A one-dimensional complex A₂B₂C with contact forces

The real line holds two bosons A of mass 2 and charge −1, two bosons B of mass 1 and charge 1 and one particle C of mass 4 and charge 1. H = Σpᵢ²/2mᵢ + Σgᵢⱼδ(xᵢ − xⱼ) over ten pairs (ħ = 1), with the charges' products g(AA) = 1, g(AB) = −1, g(AC) = −1, g(BB) = 1 and g(BC) = 1. Is A₂B₂C stable, and where is the bottom E of its spectrum?

Decimal bounds are rounded outwards (lower ones down, upper ones up). Percentages come from the printed bounds.

A pair of reduced mass μ has the cusp exp(−κ|x|), with κ = −μg: κ(AA) = −1 × 1 = −1, κ(AB) = 1 × 2/3 = 2/3, κ(AC) = 1 × 4/3 = 4/3, κ(BB) = −1 × 1/2 = −1/2 and κ(BC) = −1 × 4/5 = −4/5. So AB is bound at −½ × 2/3 × 1 = −1/3 and AC is bound at −½ × 4/3 × 1 = −2/3.

Hall–Post: the internal kinetic energy is the sum of the pairs' relative ones with weights (mᵢ + mⱼ)/10, and each weight divides that pair's energy. Dropping the AA, BB and BC repulsion leaves E ≥ −4 × (1/3)/(3/10) − 2 × (2/3)/(3/5) = −20/3 ≥ −6.6667.

Barta: E is at least the least Hψ/ψ of any positive ψ. The product ψ of the ten cusps cancels every δ, and decays in each gap at the rate a = Σκ of the pairs spanning it. With vᵢ = −∂ᵢ ln ψ/mᵢ, the 16 orderings up to reflection have
ordering | a | v | Hψ/ψ = −Σ½mv² | probability, rounded to sum to 1
AABBC | 5/3, 16/3, 27/10, 16/15 | −5/6, −11/6, 79/30, 49/30, 4/15 | −8099/900 | under 0.0001
AABCB | 5/3, 16/3, 27/10, 1/30 | −5/6, −11/6, 79/30, 2/3, 1/30 | −7571/900 | 0.0002
AACBB | 5/3, 16/3, 16/15, 1/30 | −5/6, −11/6, 16/15, 31/30, 1/30 | −6179/900 | 0.0004
ABABC | 5/3, 11/30, 27/10, 16/15 | −5/6, 13/10, −7/6, 49/30, 4/15 | −1313/300 | 0.0001
ABACB | 5/3, 11/30, 27/10, 1/30 | −5/6, 13/10, −7/6, 2/3, 1/30 | −379/100 | 0.0026
ABBAC | 5/3, 11/30, 1/15, 16/15 | −5/6, 13/10, 3/10, −1/2, 4/15 | −593/300 | 0.0033
ABBCA | 5/3, 11/30, 1/15, 5/3 | −5/6, 13/10, 3/10, −2/5, 5/6 | −2339/900 | 0.0021
ABCAB | 5/3, 11/30, 11/30, 1/30 | −5/6, 13/10, 0, 1/6, 1/30 | −1411/900 | 0.0191
ABCBA | 5/3, 11/30, 11/30, 5/3 | −5/6, 13/10, 0, −13/10, 5/6 | −2771/900 | 0.0002
ACABB | 5/3, 1/15, 16/15, 1/30 | −5/6, 2/5, −1/2, 31/30, 1/30 | −1619/900 | 0.0361
ACBAB | 5/3, 1/15, 11/30, 1/30 | −5/6, 2/5, −3/10, 1/6, 1/30 | −979/900 | 0.1049
BAABC | 1/30, 11/30, 27/10, 16/15 | −1/30, −1/6, −7/6, 49/30, 4/15 | −2579/900 | 0.0040
BAACB | 1/30, 11/30, 27/10, 1/30 | −1/30, −1/6, −7/6, 2/3, 1/30 | −2051/900 | 0.1296
BABAC | 1/30, 11/30, 1/15, 16/15 | −1/30, −1/6, 3/10, −1/2, 4/15 | −419/900 | 0.1640
BACAB | 1/30, 11/30, 11/30, 1/30 | −1/30, −1/6, 0, 1/6, 1/30 | −17/300 | 0.4770
BBAAC | 1/30, 16/15, 1/15, 16/15 | −1/30, −31/30, 1/2, −1/2, 4/15 | −353/300 | 0.0564
The least value, in AABBC, proves E ≥ −8099/900 ≥ −8.9989. The probabilities go as 1/Πa, halved for ABCBA and BACAB with no separate mirror image, and averaging with their unrounded values gives E ≤ −0.7128.

The v need not be a gradient. Squaring ∂ᵢ + mᵢvᵢ proves E ≥ −max Σ½mv² whenever the separation speeds of two neighbours, before and after their exchange, add up to at least −2g: −2 for AA, 2 for AB, 2 for AC, −2 for BB and −2 for BC. The optimum rounds to this, with v reversed and negated in mirror images.
ordering | v | Σ½mv²
AABBC | 0, −0.89, 1.39, 0.39, 0 | 1.8342
AABCB | 0, −0.79, 1.55, 0, −0.01 | 1.8254
AACBB | −0.09, −1.09, 0.56, 0.11, 0 | 1.82945
ABABC | −0.83, 0.12, −0.16, 1.48, 0.09 | 1.8331
ABACB | −0.89, −0.08, −0.42, 0.66, 0.05 | 1.84415
ABBAC | −0.9, 0.42, −0.58, −0.22, 0.6 | 1.8348
ABBCA | −0.57, 1.07, 0.07, −0.39, 0.79 | 1.8281
ABCAB | −0.62, 0.98, −0.4, 0.52, 0.86 | 1.8248
ABCBA | −0.56, 1.1, 0, −1.1, 0.56 | 1.8372
ACABB | −0.93, −0.07, 0.28, 1.29, 0.29 | 1.8272
ACBAB | −1.01, 0.15, −0.47, 0.52, 0.88 | 1.83315
BAABC | −0.72, 0.33, −0.67, 1.42, 0 | 1.8252
BAACB | −1, 0.19, −0.81, 0.56, 0 | 1.8194
BABAC | −1.17, −0.49, −0.09, −0.18, 0.66 | 1.8322
BACAB | −1.03, −0.63, 0, 0.63, 1.03 | 1.8547
BBAAC | −0.24, −1.24, 0.36, −0.64, 0.5 | 1.8368
In BAACB, for instance, BA has 1.19 + 0.81 = 2 with ABACB, AA has 2 × (−1) = −2, AC has 1.37 + 0.63 = 2 with BACAB and CB has −0.56 − 1.42 = −1.98 with BAABC. Hence E ≥ −1.8547.

For an upper bound, let the rate in a gap depend freely on the two groups that it separates: a = 1.7 for A–AB₂C, 0.55 for B–A₂BC, 1.7 for C–A₂B₂, 4.3 for A₂–B₂C, 1.2 for AB–ABC, 0.98 for AC–AB₂, 1.5 for B₂–A₂C and 2.8 for BC–A₂B.
ordering | probability, rounded to sum to 1 | v | Σ½mv² | contacts Σga
AABBC | 0.0037 | −0.85, −1.3, 1.5, 1.1, 0.425 | 4.504 | 1.7 − 4.3 + 2.8 + 1.7 = 1.9
AABCB | 0.0113 | −0.85, −1.3, 1.5, 0.5625, 0.55 | 4.322 | 1.7 − 4.3 + 2.8 + 0.55 = 0.75
AACBB | 0.0210 | −0.85, −1.3, 0.7, 0.95, 0.55 | 3.995 | 1.7 − 4.3 + 1.5 + 0.55 = −0.55
ABABC | 0.0131 | −0.85, 0.5, −0.8, 1.1, 0.425 | 2.454 | −1.7 − 1.2 − 2.8 + 1.7 = −4
ABACB | 0.0404 | −0.85, 0.5, −0.8, 0.5625, 0.55 | 2.272 | −1.7 − 1.2 − 2.8 + 0.55 = −5.15
ABBAC | 0.0373 | −0.85, 0.5, 0.22, −0.36, 0.425 | 1.363 | −1.7 + 1.2 − 0.98 − 1.7 = −3.18
ABBCA | 0.0373 | −0.85, 0.5, 0.22, −0.18, 0.85 | 1.659 | −1.7 + 1.2 + 0.98 − 1.7 = −1.22
ABCAB | 0.0943 | −0.85, 0.5, 0, 0.325, 0.55 | 1.104 | −1.7 + 1.2 − 1.2 − 0.55 = −2.25
ABCBA | 0.0152 | −0.85, 0.5, 0, −0.5, 0.85 | 1.695 | −1.7 + 1.2 + 1.2 − 1.7 = −1
ACABB | 0.0923 | −0.85, 0.18, −0.26, 0.95, 0.55 | 1.457 | −1.7 − 0.98 − 1.5 + 0.55 = −3.63
ACBAB | 0.1154 | −0.85, 0.18, −0.22, 0.325, 0.55 | 1.068 | −1.7 + 0.98 − 1.2 − 0.55 = −2.47
BAABC | 0.0404 | −0.55, −0.325, −0.8, 1.1, 0.425 | 1.863 | −0.55 + 1.2 − 2.8 + 1.7 = −0.45
BAACB | 0.1249 | −0.55, −0.325, −0.8, 0.5625, 0.55 | 1.681 | −0.55 + 1.2 − 2.8 + 0.55 = −1.6
BABAC | 0.1154 | −0.55, −0.325, 0.22, −0.36, 0.425 | 0.7719 | −0.55 − 1.2 − 0.98 − 1.7 = −4.43
BACAB | 0.1457 | −0.55, −0.325, 0, 0.325, 0.55 | 0.5138 | −0.55 − 1.2 − 1.2 − 0.55 = −3.5
BBAAC | 0.0923 | −0.55, −0.95, 0.26, −0.36, 0.425 | 1.161 | 0.55 − 1.5 + 0.98 − 1.7 = −1.67
The unrounded entries give E ≤ −1.3316, and sums of 3, 8 and 24 such functions, with identical particles told apart and then symmetrized, give −1.3559, −1.3954 and −1.4373 (2.3 s).

Against E ≤ −1.4373, relative gaps are 364% for Hall–Post, 526% for Barta and 27% for the unrounded v, whose bound is −1.8311 (30 ms). Dropping the AA repulsion lowers that to −2.282. Dropping the BB repulsion lowers that to −2.077. Dropping the BC repulsion lowers that to −2.458.

The same bound on the fragments gives thresholds of at least −1.5295 for B + A₂BC, at least −1.2077 for AB + ABC, at least −1.2026 for AC + AB₂, at least −1.0987 for C + A₂B₂, at least −1.0718 for B₂ + A₂C, at least −1.0244 for A + AB₂C, at least −0.6724 for BC + A₂B and 0 for A₂ + B₂C. The upper bound is not below the value for B + A₂BC, so stability is left open.